4-state Potts model on the centred rectangular lattice, with J₁, J₂, J₃, J₄ and J₅

The infinite centred rectangular lattice consists of the integer points (x, y) with x + y even, with metric R² = x² + 2y². Each site has one of 4 colours s, and H = Σ J δ(sᵢ, sⱼ), counting each pair once, with couplings labelled by symmetry class.

class | R² | example | pairs per site
1 | 3 | (0,0) to (1,1) | 2
2 | 4 | (0,0) to (2,0) | 1
3 | 8 | (0,0) to (0,2) | 1
4 | 11 | (0,0) to (3,1) | 2
5 | 12 | (0,0) to (2,2) | 2

Bound the ground-state energy per site, E₀, for (J₁, J₂, J₃, J₄, J₅) = (−6, 1, 1, 1, 1), (−8, 5, 8, 4, 5), (−3, 3, 2, 1, 1), (20, 2, 5, −1, 2), (12, 1, 5, −3, −1) and (5, 1, 1, 1, 1).

With spatial averages P = ⟨δ(sᵢ, sⱼ)⟩, the energy per site is E = 2J₁P₁ + J₂P₂ + J₃P₃ + 2J₄P₄ + 2J₅P₅. An inequality that holds in every state of a small cluster can be averaged over all the cluster's symmetry images. That makes it a linear constraint on these moments in any configuration, periodic or not. Below, a, b, c, … are the values on a cluster's sites, in order, and brackets give the classes of their pairs. Each step adds a constraint that the last optimum violates, and minimizes E again. The steps were picked from a wider search, with the final certificate known.

For (−6, 1, 1, 1, 1), E = −12P₁ + P₂ + P₃ + 2P₄ + 2P₅. Term by term, E ≥ −12 at the moments (P₁, P₂, P₃, P₄, P₅) = (1, 0, 0, 0, 0).
On the straight row a (0,0), b (1,1), c (2,2) [ab, bc in class 1; ac in 5], weights 1, −1, 1 give ⟨Σ N²⟩ = 3 − 4P₁ + 2P₅ ≥ 1, or L₁ = 1 − 2P₁ + P₅ ≥ 0. Here N is the total weight of the sites of one colour, and 4 integers with a given sum have the least Σ N² when as equal as possible. It was −1 at the last optimum; now linear programming gives E ≥ −10 at (1, 0, 0, 0, 1).
On the triangle a (1,−1), b (0,0), c (3,1) [ab in 1; bc in 4; ac in 5], weights −1, 1, 1 give ⟨Σ N²⟩ = 3 − 2P₁ + 2P₄ − 2P₅ ≥ 1, or L₂ = 1 − P₁ + P₄ − P₅ ≥ 0. It was −1; now E ≥ −8 at (1, 0, 0, 1, 1).
On (0,0), (1,1), (0,2) [ab, bc in 1; ac in 3], weights 1, −1, 1 give ⟨Σ N²⟩ = 3 − 4P₁ + 2P₃ ≥ 1, or L₃ = 1 − 2P₁ + P₃ ≥ 0. It was −1; now E ≥ −7 at (1, 0, 1, 1, 1).
On (0,0), (2,0), (1,1) [ac, bc in 1; ab in 2], weights 1, 1, −1 give ⟨Σ N²⟩ = 3 − 4P₁ + 2P₂ ≥ 1, or L₄ = 1 − 2P₁ + P₂ ≥ 0. It was −1; now E ≥ −20/3 at (2/3, 1/3, 1/3, 0, 1/3).
On a (0,0), b (1,1), c (3,1), d (0,2) [ab, bd in 1; bc in 2; ad in 3; ac, cd in 4], weights 1, −1, 1, 1 give ⟨Σ N²⟩ = 4 − 4P₁ − 2P₂ + 2P₃ + 4P₄ ≥ 1+1, or L₅ = 1 − 2P₁ − P₂ + P₃ + 2P₄ ≥ 0. It was −1/3; now E ≥ −13/2 at (3/4, 1/2, 1/2, 1/4, 1/2).
The certificate is E + 13/2 = 3L₁ + L₂ + (1/2)L₃ + (3/2)L₄ + (1/2)L₅, in which no term is negative. From above, a search of periodic cells suggests colour 1 where x − y ≡ 0, 2 mod 8; otherwise colour 2 (4-site cell). Per cell 6 of 8, 2 of 4, 2 of 4, 2 of 8 and 4 of 8 pairs are alike, which matches the optimum, so E₀ = −13/2.
Relative to the ordering energy (a uniformly random configuration’s energy minus this one’s), −3/2 + 13/2 = 5, the gap went 110%, 70%, 30%, 10%, 3.3%, 0, and dropping one constraint reopens it to 50% (L₁), 10% (L₂), 10% (L₃), 10% (L₄) or 3.3% (L₅). For general couplings the multipliers are −J₁ − J₂ − J₃ − J₄ on L₁, −J₁ − J₂ − J₃ − J₄ − 2J₅ on L₂, (J₃ − J₁ − J₂ − 3J₄ − 2J₅)/2 on L₃, (J₁ + 3J₂ + J₃ + 3J₄ + 2J₅)/2 on L₄ and (J₁ + J₂ + J₃ + 3J₄ + 2J₅)/2 on L₅. Varying J₄ alone, the proof holds for 2/3 ≤ J₄ ≤ 4/3. Below 2/3 the structure is beaten by colour 1 everywhere, with moments (1, 1, 1, 1, 1).

For (−8, 5, 8, 4, 5), E = −16P₁ + 5P₂ + 8P₃ + 8P₄ + 10P₅. With L₁ to L₅, E ≥ −8 at (1/2, 0, 0, 0, 0).
On a (0,0), b (2,0), c (1,1), d (0,2) [ac, bc, cd in 1; ab in 2; ad in 3; bd in 5], weights 1, 1, −1, 1 give ⟨Σ N²⟩ = 4 − 6P₁ + 2P₂ + 2P₃ + 2P₅ ≥ 1+1, or L₆ = 1 − 3P₁ + P₂ + P₃ + P₅ ≥ 0. It was −1/2; now E ≥ −27/5 at (2/5, 1/5, 0, 0, 0).
On a (0,0), b (2,0), c (1,1), d (0,2), e (2,2) [ac, bc, cd, ce in 1; ab, de in 2; ad, be in 3; ae, bd in 5], weights 1, 1, −1, 1, 1 give ⟨Σ N²⟩ = 5 − 8P₁ + 4P₂ + 4P₃ + 4P₅ ≥ 1+1+1, or L₇ = 1 − 4P₁ + 2P₂ + 2P₃ + 2P₅ ≥ 0. It was −1/5; now E ≥ −19/4 at (1/2, 1/4, 1/4, 0, 0).
The certificate is E + 19/4 = (3/2)L₅ + (13/4)L₇ + 5P₄ + (7/2)P₅. Take colour 1 at (−2,0), (0,0), (−1,1), (3,3); colour 2 at (2,0), (3,1), (−1,3), (0,4); colour 3 at (0,−2), (1,−1), (−2,2), (1,5); otherwise colour 4, with periods (4,4), (4,−4) (16-site cell). Per cell 16 of 32, 4 of 16, 4 of 16, 0 of 32 and 0 of 32 pairs are alike, which matches the optimum, so E₀ = −19/4.
Relative to the ordering energy, 15/4 + 19/4 = 17/2, the gap went 38%, 7.6%, 0, and dropping one constraint reopens it to 8.8% (L₅) or 7.6% (L₇). The simpler choice of colour 1 where x − y ≡ 0 mod 3; colour 2 for 2; otherwise colour 3 (3-site cell) has moments (1/2, 0, 0, 0, 1/2), so the certificate's nonzero term is P₅ = 1/2, and it lies (7/2)·(1/2) = 7/4 above the lower bound.

For (−3, 3, 2, 1, 1), E = −6P₁ + 3P₂ + 2P₃ + 2P₄ + 2P₅. With L₁ to L₇, E ≥ −2 at (1/2, 0, 0, 0, 1/2).
The certificate is E + 2 = L₄ + L₇ + 2P₄. Take colour 1 where x − y ≡ 0 mod 3; colour 2 for 2; otherwise colour 3 (3-site cell). Per cell 3 of 6, 0 of 3, 0 of 3, 0 of 6 and 3 of 6 pairs are alike, which matches the optimum, so E₀ = −2.
For general couplings the multipliers are J₂ + J₃ − 4J₅ on L₄, J₃ − 2J₅ on L₅, 8J₅ − 2J₁ − 2J₂ − 4J₃ on L₆, J₁ + J₂ + 2J₃ − 3J₅ on L₇ and 2J₄ + 4J₅ − 2J₃ on P₄. Varying J₄ alone, the proof holds for J₄ ≥ 0.

For (20, 2, 5, −1, 2), E = 40P₁ + 2P₂ + 5P₃ − 2P₄ + 4P₅. With L₁ to L₇, E ≥ −2 at (0, 0, 0, 1, 0).
On (0,0), (3,1), (0,2) [ac in 3; ab, bc in 4], weights 1, −1, 1 give ⟨Σ N²⟩ = 3 + 2P₃ − 4P₄ ≥ 1, or L₈ = 1 + P₃ − 2P₄ ≥ 0. It was −1; now E ≥ −1 at (0, 0, 0, 1/2, 0).
On the sites of L₇, unit weights give ⟨Σ N²⟩ = 5 + 8P₁ + 4P₂ + 4P₃ + 4P₅ ≥ 4+1+1+1, or L₉ = −1 + 4P₁ + 2P₂ + 2P₃ + 2P₅ ≥ 0. It was −1; now E ≥ 0 at (0, 1/2, 0, 1/2, 0).
On the sites of L₅, weights 1, 1, −1, 1 give ⟨Σ N²⟩ = 4 + 4P₁ − 2P₂ + 2P₃ − 4P₄ ≥ 1+1, or L₁₀ = 1 + 2P₁ − P₂ + P₃ − 2P₄ ≥ 0. It was −1/2; now E ≥ 1/2 at (0, 1/2, 0, 1/4, 0).
The certificate is E − 1/2 = (3/2)L₉ + L₁₀ + 32P₁ + P₃ + P₅. Take colour 1 where 3x − y ≡ 0, 6 mod 16; colour 2 for 4, 10; colour 3 for 2, 12; otherwise colour 4 (8-site cell). Per cell 0 of 16, 4 of 8, 0 of 8, 4 of 16 and 0 of 16 pairs are alike, which matches the optimum, so E₀ = 1/2.
Relative to the ordering energy, 49/4 − 1/2 = 47/4, the gap went 21%, 13%, 4.3%, 0, and dropping one constraint reopens it to 13% (L₉) or 4.3% (L₁₀). As P₂ = 1/2 + (1/2)L₉ − 2P₁ − P₃ − P₅, any configuration within ε of E₀ has 1/2 − ε ≤ P₂ ≤ 1/2 + (1/3)ε.

For (12, 1, 5, −3, −1), E = 24P₁ + P₂ + 5P₃ − 6P₄ − 2P₅. With L₁ to L₁₀, E ≥ −5 at (0, 0, 0, 1/2, 1).
On the sites of L₂, weights 1, 1, −1 give ⟨Σ N²⟩ = 3 + 2P₁ − 2P₄ − 2P₅ ≥ 1, or L₁₁ = 1 + P₁ − P₄ − P₅ ≥ 0. It was −1/2; now E ≥ −4 at (0, 0, 0, 1/2, 1/2).
The certificate is E + 4 = 2L₈ + 2L₁₁ + 22P₁ + P₂ + 3P₃. Take colour 1 where 3x − y ≡ 0 mod 8; colour 2 for 4; colour 3 for 2; otherwise colour 4 (4-site cell). Per cell 0 of 8, 0 of 4, 0 of 4, 4 of 8 and 4 of 8 pairs are alike, which matches the optimum, so E₀ = −4.
Relative to the ordering energy, 11/2 + 4 = 19/2, the gap went 11%, 0, and dropping one constraint reopens it to 11% (L₁₁). Dropping just L₈ costs nothing. The simpler choice of colour 1 where x ≡ 0 mod 3; colour 2 for 2; otherwise colour 3 (3-site cell) has moments (0, 0, 1, 1, 0), so the certificate's nonzero term is P₃ = 1, and it lies 3·1 = 3 above the lower bound.

For (5, 1, 1, 1, 1), E = 10P₁ + P₂ + P₃ + 2P₄ + 2P₅. With L₁ to L₁₁, E ≥ 1/2 at (0, 0, 1/2, 0, 0).
On a (0,0), b (2,0), c (−1,1), d (1,1), e (0,2) [ac, ad, bd, ce, de in 1; ab, cd in 2; ae in 3; bc in 4; be in 5], unit weights give ⟨Σ N²⟩ = 5 + 10P₁ + 4P₂ + 2P₃ + 2P₄ + 2P₅ ≥ 4+1+1+1, or L₁₂ = −1 + 5P₁ + 2P₂ + P₃ + P₄ + P₅ ≥ 0. It was −1/2, but (0, 1/2, 0, 0, 0) still reaches 1/2.
On a (0,0), b (2,0), c (−1,1), d (1,1), e (0,2), f (2,2) [ac, ad, bd, ce, de, df in 1; ab, cd, ef in 2; ae, bf in 3; bc, cf in 4; af, be in 5], unit weights give ⟨Σ N²⟩ = 6 + 12P₁ + 6P₂ + 4P₃ + 4P₄ + 4P₅ ≥ 4+4+1+1, or L₁₃ = −2 + 6P₁ + 3P₂ + 2P₃ + 2P₄ + 2P₅ ≥ 0. It was −1/2; now E ≥ 2/3 at (0, 2/3, 0, 0, 0).
The certificate is E − 2/3 = (1/3)L₁₃ + 8P₁ + (1/3)P₃ + (4/3)P₄ + (4/3)P₅. Take colour 1 where 3x − y ≡ 0 mod 12; colour 2 for 6; colour 3 for 2, 8; otherwise colour 4 (6-site cell). Per cell 0 of 12, 4 of 6, 0 of 6, 0 of 12 and 0 of 12 pairs are alike, which matches the optimum, so E₀ = 2/3.
Relative to the ordering energy, 4 − 2/3 = 10/3, the gap went 5.0%, 5.0%, 0, and dropping one constraint reopens it to 5.0% (L₁₃). As P₂ = 2/3 + (1/3)L₁₃ − 2P₁ − (2/3)P₃ − (2/3)P₄ − (2/3)P₅, any configuration within ε of E₀ has 2/3 − 2ε ≤ P₂ ≤ 2/3 + ε.

The searches whose results were kept took 6 s.